Delsarte–Yudin bounds for 144 particles on the sphere S⁴ with the Riesz repulsion 1/√r

N = 144 classical particles lie on the unit sphere in ℝ⁵, and r is the chord between two. The energy E sums 1/√r over all 10296 pairs, and E₀ is its minimum.

Bounds are rounded outwards (lower ones down, upper ones up). Gaps come from the printed bounds, and shares of the gap are rounded so that they add up.

With t = x·y = 1 − r²/2, a pair has f(t) = 1/(2 − 2t)^(1/4). The zonal polynomials of S⁴ are P₁ = t, P₂ = (5t² − 1)/4, P₃ = (7t³ − 3t)/4, P₄ = (21t⁴ − 14t² + 1)/8, P₅ = (33t⁵ − 30t³ + 5t)/8, P₆ = (429t⁶ − 495t⁴ + 135t² − 5)/64, P₇ = (715t⁷ − 1001t⁵ + 385t³ − 35t)/64, … By the addition theorem, each structure factor S_k = 1 + (1/72) Σ_pairs P_k(t) is a sum of squares. For h = Σ c_k P_k,
E = 10368 c₀ − 72 h(1) + Σ_pairs (f − h) + 72 Σ_(k≥1) c_k S_k,
so E₀ ≥ 10368 c₀ − 72 h(1) if h ≤ f and c₁, c₂, … ≥ 0.

Where should h touch f? The uniform moments are ⟨t^j⟩ = 0, 1/5, 0, 3/35, 0, 1/21, 0, 1/33, 0, … If S₁ to S_m vanished, a particle's 143 partners would have Σ t^j = 144⟨t^j⟩ − 1 = −1, 139/5, −1, 397/35, −1, 41/7, −1, 37/11, −1, … up to j = m. Rule m, the Gauss or Radau quadrature for these sums, puts w partners at each root t of a polynomial. As f's derivatives are nonnegative, its Hermite interpolant there is an h ≤ f. Each has c_k ≥ 0, and proves E₀ ≥ 72 Σ w f. The last column is the rule's own 1 + Σ w P_(m+1)(t), which no real configuration can make negative. All entries are calculated from the unrounded t and w.
m | polynomial | t (w) | f(t) | lower bound | S_(m+1)
1 | 143t + 1 | −0.007 (143) | 0.8394 | 8642 | −35
2 | (t + 1)(355t − 67) | −1 (23.55), 0.189 (119.45) | 0.7071, 0.8860 | 8819 | −38
3 | 345t² + 10t − 67 | −0.455 (70.28), 0.426 (72.72) | 0.7656, 0.9663 | 8933.1 | −16
4 | (t + 1)(469t² − 114t − 67) | −1 (6.92), −0.275 (81.41), 0.519 (54.67) | 0.7071, 0.7913, 1.010 | 8963.9 | −17
5 | 434t³ + 35t² − 176t − 5 | −0.665 (31.88), −0.028 (74.7), 0.612 (36.42) | 0.7403, 0.8350, 1.066 | 8985.0 | −8.0
6 | (t + 1)(1197t³ − 259t² − 399t + 37) | −1 (2.65), −0.527 (44.12), 0.090 (67.35), 0.654 (28.87) | 0.7071, 0.7564, 0.8609, 1.096 | 8991.73 | −7.6
7 | 987t⁴ + 210t³ − 588t² − 70t + 37 | −0.781 (14.91), −0.331 (50.23), 0.211 (55.13), 0.688 (22.73) | 0.7279, 0.7829, 0.8922, 1.125 | 8995.53 | −3.0
8 | (t + 1)(1221t⁴ − 24t³ − 666t² + 8t + 37) | −1 (1.06), −0.691 (21.63), −0.244 (50.08), 0.257 (49.41), 0.698 (20.83) | 0.7071, 0.7374, 0.7962, 0.9057, 1.135 | 8996.348 | −0.43
9 | 1287t⁵ + 1155t⁴ − 750t³ − 630t² + 55t + 35 | −0.954 (1.86), −0.670 (22.22), −0.233 (49.47), 0.261 (48.76), 0.699 (20.69) | 0.7112, 0.7397, 0.7980, 0.9070, 1.135 | 8996.390 | 7.1
At m = 10, the rule has a root outside (−1, 1). Rule 9 has S₁₁ = 2.3, S₁₂ = −3.9, S₁₃ = 0.60, S₁₄ = 1.7, S₁₅ = 1.1.

For an explicit h of degree 7, round the nodes to −0.8, −0.8, −0.3, −0.3, 0.2, 0.2, 0.7, 0.7 (doubled where h is tangent). Calculated unrounded and shown to 6 decimals, f's divided differences are
order 0: 0.72598, 0.72598, 0.787511, 0.787511, 0.88914, 0.88914, 1.136219, 1.136219
order 1: 0.10083, 0.123063, 0.151444, 0.203257, 0.277856, 0.494159, 0.946849
order 2: 0.044465, 0.056763, 0.103626, 0.149198, 0.432606, 0.90538
order 3: 0.024595, 0.046863, 0.091144, 0.283409, 0.945548
order 4: 0.022268, 0.044281, 0.192265, 0.662139
order 5: 0.022013, 0.098656, 0.469875
order 6: 0.051095, 0.24748
order 7: 0.130923
h = 0.72598 + 0.10083(t + 0.8) + 0.044465(t + 0.8)² + 0.024595(t + 0.8)²(t + 0.3) + 0.022268(t + 0.8)²(t + 0.3)² + 0.022013(t + 0.8)²(t + 0.3)²(t − 0.2) + 0.051095(t + 0.8)²(t + 0.3)²(t − 0.2)² + 0.130923(t + 0.8)²(t + 0.3)²(t − 0.2)²(t − 0.7)
= 0.840759 + 0.210602t + 0.136247t² + 0.092275t³ + 0.02397t⁴ + 0.060306t⁵ + 0.19511t⁶ + 0.130923t⁷
= 0.879354 + 0.284343 P₁ + 0.192731 P₂ + 0.138989 P₃ + 0.094894 P₄ + 0.059054 P₅ + 0.029107 P₆ + 0.011719 P₇.
Here f − h = (t + 0.8)²(t + 0.3)²(t − 0.2)²(t − 0.7)² f⁽⁸⁾(ξ)/40320 ≥ 0, h(1) = 1.69019 and E₀ ≥ 8995.4.

Rule 9 violates S₁₂ ≥ 0. Linear programs go further, with h ≤ f proved in interval arithmetic.
degree | k > 9 held at S_k ≈ 0 | nearest shells t (w) with w ≥ 0.01, uncertified | lower bound | next S_k ≤ −0.002 (k ≤ 28) | seconds
12 | 12 | −0.146 (34.22), 0.275 (45.86), 0.701 (20.36) | 8996.472 | S₁₃ = −1.7 | 0.07
13 | 11, 12, 13 | −0.028 (22.29), 0.289 (41.94), 0.702 (20.12) | 8996.516 | S₁₄ = −0.49 | 0.07
14 | 11, 12, 13, 14 | 0.001 (21.63), 0.294 (40.48), 0.702 (20.04) | 8996.531 | S₂₁ = −0.10 | 0.08
21 | 11, 12, 13, 14, 21 | 0.003 (21.48), 0.294 (40.4), 0.702 (20.04) | 8996.531 | – | 0.09

The best of 195 numerical descents has, numerically, 144 inequivalent sites, with t from −0.996 to 0.783. Its verified energy gives 8996.531 ≤ E₀ ≤ 8997.272. Random positions average 9076.83, so the correlation energy (the amount that the upper bound saves) is 79.56. Relative to the correlation energy, the gap is 447% at degree 1, 224% at 2, 81% at 3, 42% at 4, 15% at 5, 7.0% at 6, 2.2% at 7, 1.2% at 8, 1.1% at 9, 1.0% at 12, 0.95% at 13, 0.93% at 14 and 0.93% at 21.

Of the remaining gap of 0.741, Σ (f − h) supplies 57.1% (all shares are uncertified, and from unrounded values). Here the trial's pairs are assigned to the relaxed optimum's nearest shell in t:
r | partners, relaxed | partners, trial | share of gap
0.772 | 20.0 | 20.81 | 46.7%
1.188 | 40.4 | 38 | 8.7%
1.412 | 21.5 | 25.29 | 0.6%
1.613 | 39.7 | 25.88 | 0.1%
1.687 | 1.04 | 15.4 | 0.1%
1.843 | 17.7 | 11.38 | 0.1%
1.902 | 1.78 | 5.5 | 0.2%
2.000 | 0.85 | 0.75 | 0.6%
The S_k supply 42.9%, with 11.2% from those that the next table leaves out. Forbidding P_k at degree 21 adds the last column to the relative gap. A 0 means zero within the solvers' tolerance.
k | c_k | relaxed S_k | trial S_k | share of gap | loss
1 | 0.285 | 0 | 2.9×10⁻⁹ | under 0.1% | 1500%
2 | 0.194 | 0 | 4.3×10⁻⁵ | 0.1% | 373%
7 | 0.0150 | 0 | 0.035 | 5.1% | 4.8%
8 | 0.00400 | 0 | 0.23 | 9.1% | 0.57%
9 | 0 | 0.64 | 2.1 | 0% | 0
10 | 0 | 6.5 | 3.3 | 0% | 0
11 | 0.00108 | 0 | 0.82 | 8.6% | 0.026%
12 | 0.00165 | 0 | 0.55 | 8.8% | 0.18%

No slack term can exceed the gap, so a ground state has every r ≥ 0.17 (by interval bounds on the last f − h; the trial's least is 0.659) and S₁ ≤ 0.741/(72c₁) ≤ 0.037, or |Σx| ≤ 2.4.